A ring of 23 squares around 1/10 of a flux quantum

· · · · A ·
B C D E F ·
G H I J K ·
L M ○ N O ·
P Q R S T U
· V W · · ·

A flux f = 1/10 threads the hole ○, and the lettered unit squares are field-free, with Neumann walls. Bound the lowest eigenvalue λ₁ of the continuum magnetic Laplacian.

Bounds, including those on the difference between two levels, are rounded outwards (lower ones down, upper ones up). Gaps and that difference come from the printed bounds.

For an upper bound, let ψ have constant modulus, and let its phase change only across the strips from the hole to the outside: DI, LM, NO and RW of length 2. They add like resistors, to Σ1/length = 2, so λ₁ ≤ (π/5)²/(23×2) ≤ 0.00859.

From below, split ψ into its means on the squares and a remainder, which costs at least π². That gives 1/λ₁ ≤ 1/a + 1/π², where a is the lowest level of the squares' graph Laplacian, with the phase π/5 on QR and VW. Less 0.00311, that matrix has these Gaussian pivots:

square | neighbours | diagonal | pivot
A | F | 0.99689 | 0.997
B | C G | 1.99689 | 1.997
C | B D H | 2.99689 | 2.496
D | C E I | 2.99689 | 2.596
E | D F J | 2.99689 | 2.612
F | A E K | 2.99689 | 1.611
G | B H L | 2.99689 | 2.377
H | C G I M | 3.99689 | 2.879
I | D H J | 2.99689 | 2.012
J | E I K N | 3.99689 | 2.776
K | F J O | 2.99689 | 1.753
L | G M P | 2.99689 | 2.427
M | H L Q | 2.99689 | 1.848
N | J O S | 2.99689 | 2.483
O | K N T | 2.99689 | 1.748
P | L Q | 1.99689 | 1.425
Q | M P R V | 3.99689 | 2.262
R | Q S W | 2.99689 | 2.555
S | N R T | 2.99689 | 1.990
T | O S U | 2.99689 | 1.522
U | T | 0.99689 | 0.340
V | Q W | 1.99689 | 1.349
W | R V | 1.99689 | 0.00017

All 23 are positive, so a > 0.00311 and λ₁ ≥ 0.00310. On Crouzeix–Raviart triangles of diameter h:

h | edges | Liu's bound | linear Ritz | gap/Ritz | time
1 | 152 | 0.00336 | 0.00431 | 22% | 20 ms
1/2 | 580 | 0.00361 | 0.00400 | 9.8% | 40 ms
1/4 | 2264 | 0.00372 | 0.00388 | 4.1% | 60 ms
1/8 | 8944 | 0.003770 | 0.003831 | 1.6% | 0.3 s

Given Liu's bound on a higher level, Lehmann–Goerisch with quartic elements encloses two.

f | graph bound | given | λ₁ | λ₂ | strips' bound
1/16 | 0.00121 | λ₃ ≥ 0.355 | 0.001487 to 0.001488 | 0.2600 to 0.2601 | π²/2944 ≤ 0.00336
1/10 | 0.00310 | λ₃ ≥ 0.365 | 0.003800 to 0.003801 | 0.2488 to 0.2489 | π²/1150 ≤ 0.00859
1/8 | 0.00485 | λ₃ ≥ 0.373 | 0.005926 to 0.005927 | 0.2401 to 0.2402 | π²/736 ≤ 0.0135
1/4 | 0.0190 | λ₃ ≥ 0.415 | 0.02328 to 0.02329 | 0.1910 to 0.1911 | π²/184 ≤ 0.0537
3/8 | 0.0411 | λ₃ ≥ 0.451 | 0.05033 to 0.05034 | 0.1425 to 0.1426 | 9π²/736 ≤ 0.121
7/16 | 0.0532 | λ₃ ≥ 0.463 | 0.06534 to 0.06535 | 0.1219 to 0.1220 | 49π²/2944 ≤ 0.165
1/2 | 0.0598 | λ₃ ≥ 0.467 | 0.07397 to 0.07398 | 0.1114 to 0.1115 | π²/46 ≤ 0.215

At f = 1/2 they avoid crossing by 0.0374 to 0.0376, and the lower quartic state has these probabilities, in percent and uncertified:

   ·    ·    ·    ·  9.3    ·
 5.8  6.1  6.8  7.5  8.2    ·
 4.6  4.9  5.9  6.3  6.7    ·
 2.9  2.6    ○  4.0  5.0    ·
 1.7  0.8  0.1  1.9  3.9  4.7
   ·  0.3 <0.1    ·    ·    ·